Temple's inequality for the Ising model in a tilted field on an open chain of three sites

The bonds ⟨ij⟩ are 1–2, 2–3. With Pauli matrices, H = Σ J ZᵢZⱼ − Σ h Xᵢ − Σ b Zᵢ. Enclose the lowest eigenvalue E₀ for
  (a) J = −3; h = 2; b = 1
  (b) J = −1; h = 1; b = 1
  (c) J = 1; h = 1; b = 1

Bounds on energies and overlaps are rounded outwards (lower ones down, upper ones up). Percentages come from the rounded numbers as printed.

(a) No off-diagonal element is positive, so by Perron–Frobenius some ground state is nonnegative and has every symmetry. Up to the site permutation (1 3), the amplitudes (with their weights) are ψ₁ on ↑↑↑ (1), ψ₂ on ↓↑↑ (2), ψ₃ on ↑↓↑ (1), ψ₄ on ↓↓↑ (2), ψ₅ on ↓↑↓ (1), ψ₆ on ↓↓↓ (1). The weight w counts the configurations that share an amplitude. H is symmetric for the squared norm Σ wψ², and ⟨H⟩ = Σ wψ(Hψ)/Σ wψ². On the amplitudes, H acts as
  (Hψ)₁ = −9ψ₁ − 4ψ₂ − 2ψ₃
  (Hψ)₂ = −2ψ₁ − ψ₂ − 2ψ₄ − 2ψ₅
  (Hψ)₃ = −2ψ₁ + 5ψ₃ − 4ψ₄
  (Hψ)₄ = −2ψ₂ − 2ψ₃ + ψ₄ − 2ψ₆
  (Hψ)₅ = −4ψ₂ + 7ψ₅ − 2ψ₆
  (Hψ)₆ = −4ψ₄ − 2ψ₅ − 3ψ₆

Delete row and column 1. What is left maps (2, 1, 2, 2, 4) to (−10, −3, −12, −2, −24), so none of its levels is below the smallest entry-by-entry ratio of the second vector to the first (Barta). By interlacing, the second level of these equations is at least β = −6. Then ⟨(H − E₀)(H − β)⟩ ≥ 0 gives E₀ ≥ ⟨H⟩ − σ²/(β − ⟨H⟩), for a state of variance σ² with ⟨H⟩ < β (Temple), while E₀ ≤ ⟨H⟩.

ψ = (4, 1, 1, 0, 0, 0) has Hψ = (−42, −9, −3, −4, −4, 0), and
  ⟨ψ|ψ⟩ = 16 + 2 + 1 = 19
  ⟨ψ|Hψ⟩ = −168 − 18 − 3 = −189
  ⟨Hψ|Hψ⟩ = 1764 + 162 + 9 + 32 + 16 = 1983
So ⟨H⟩ = −189/19 ≤ −9.9473 and σ² = 1983/19 − (189/19)² ≈ 5.4183. In terms of the three sums, Temple's bound is (β⟨ψ|Hψ⟩ − ⟨Hψ|Hψ⟩)/(β⟨ψ|ψ⟩ − ⟨ψ|Hψ⟩), so E₀ ≥ [−6·(−189) − 1983]/[−6·19 + 189] = −11.32.

ψ = (12, 3, 2, 1, 1, 1) has Hψ = (−124, −31, −18, −11, −7, −9), and
  ⟨ψ|ψ⟩ = 144 + 18 + 4 + 2 + 1 + 1 = 170
  ⟨ψ|Hψ⟩ = −1488 − 186 − 36 − 22 − 7 − 9 = −1748
  ⟨Hψ|Hψ⟩ = 15376 + 1922 + 324 + 242 + 49 + 81 = 17994
So ⟨H⟩ = −1748/170 = −874/85 ≤ −10.2823 and σ² = 17994/170 − (1748/170)² ≈ 0.1203. Then E₀ ≥ [−6·(−1748) − 17994]/[−6·170 + 1748] = −3753/364 ≥ −10.3105. This state's squared overlap with the ground state is at least (β − ⟨H⟩)/(β − E₀) (Eckart), and so by the lower bound at least 0.993.

Hence −10.3105 ≤ E₀ ≤ −10.2823, a gap of 2.2% of the trial energy's depth below the best unsymmetrized configuration (at −9). Numerically (uncertified) E₀ ≈ −10.2911, so the lower bound has 69% of the slack.

(b) Now
  (Hψ)₁ = −5ψ₁ − 2ψ₂ − ψ₃
  (Hψ)₂ = −ψ₁ − ψ₂ − ψ₄ − ψ₅
  (Hψ)₃ = −ψ₁ + ψ₃ − 2ψ₄
  (Hψ)₄ = −ψ₂ − ψ₃ + ψ₄ − ψ₆
  (Hψ)₅ = −2ψ₂ + 3ψ₅ − ψ₆
  (Hψ)₆ = −2ψ₄ − ψ₅ + ψ₆

Delete row and column 1. What is left maps (5, 2, 3, 3, 3) to (−11, −4, −7, −4, −6), so β = −7/3.

ψ = (4, 1, 1, 0, 0, 0) has Hψ = (−23, −5, −3, −2, −2, 0), and
  ⟨ψ|ψ⟩ = 16 + 2 + 1 = 19
  ⟨ψ|Hψ⟩ = −92 − 10 − 3 = −105
  ⟨Hψ|Hψ⟩ = 529 + 50 + 9 + 8 + 4 = 600
So ⟨H⟩ = −105/19 ≤ −5.5263 and σ² = 600/19 − (105/19)² ≈ 1.0388. Then E₀ ≥ [−(7/3)·(−105) − 600]/[−(7/3)·19 + 105] = −1065/182 ≥ −5.8517.

ψ = (16, 4, 3, 1, 1, 0) has Hψ = (−91, −22, −15, −6, −5, −3), and
  ⟨ψ|ψ⟩ = 256 + 32 + 9 + 2 + 1 = 300
  ⟨ψ|Hψ⟩ = −1456 − 176 − 45 − 12 − 5 = −1694
  ⟨Hψ|Hψ⟩ = 8281 + 968 + 225 + 72 + 25 + 9 = 9580
So ⟨H⟩ = −1694/300 = −847/150 ≤ −5.6466 and σ² = 9580/300 − (1694/300)² ≈ 0.0485. Then E₀ ≥ [−(7/3)·(−1694) − 9580]/[−(7/3)·300 + 1694] = −8441/1491 ≥ −5.6614. This state's squared overlap with the ground state is at least 0.995.

Hence −5.6614 ≤ E₀ ≤ −5.6466, a gap of 2.3% of the trial energy's depth below the best unsymmetrized configuration (at −5). Numerically E₀ ≈ −5.6539, so the lower bound has 51% of the slack.

(c) Now
  (Hψ)₁ = −ψ₁ − 2ψ₂ − ψ₃
  (Hψ)₂ = −ψ₁ − ψ₂ − ψ₄ − ψ₅
  (Hψ)₃ = −ψ₁ − 3ψ₃ − 2ψ₄
  (Hψ)₄ = −ψ₂ − ψ₃ + ψ₄ − ψ₆
  (Hψ)₅ = −2ψ₂ − ψ₅ − ψ₆
  (Hψ)₆ = −2ψ₄ − ψ₅ + 5ψ₆

Delete row and column 3. What is left maps (3, 3, 1, 3, 1) to (−9, −10, −3, −10, 0), so β = −10/3.

ψ = (2, 1, 4, 1, 1, 0) has Hψ = (−8, −5, −16, −4, −3, −3), and
  ⟨ψ|ψ⟩ = 4 + 2 + 16 + 2 + 1 = 25
  ⟨ψ|Hψ⟩ = −16 − 10 − 64 − 8 − 3 = −101
  ⟨Hψ|Hψ⟩ = 64 + 50 + 256 + 32 + 9 + 9 = 420
So ⟨H⟩ = −101/25 = −4.04 and σ² = 420/25 − (101/25)² = 0.4784. Then E₀ ≥ [−(10/3)·(−101) − 420]/[−(10/3)·25 + 101] = −250/53 ≥ −4.7170.

ψ = (6, 4, 11, 3, 3, 1) has Hψ = (−25, −16, −45, −13, −12, −4), and
  ⟨ψ|ψ⟩ = 36 + 32 + 121 + 18 + 9 + 1 = 217
  ⟨ψ|Hψ⟩ = −150 − 128 − 495 − 78 − 36 − 4 = −891
  ⟨Hψ|Hψ⟩ = 625 + 512 + 2025 + 338 + 144 + 16 = 3660
So ⟨H⟩ = −891/217 ≤ −4.1059 and σ² = 3660/217 − (891/217)² ≈ 0.0072. Then E₀ ≥ [−(10/3)·(−891) − 3660]/[−(10/3)·217 + 891] = −2070/503 ≥ −4.1154. This state's squared overlap with the ground state is at least 0.987.

Hence −4.1154 ≤ E₀ ≤ −4.1059, a gap of 0.86% of the trial energy's depth below the best unsymmetrized configuration (at −3). Numerically E₀ ≈ −4.10764, so the lower bound has 82% of the slack.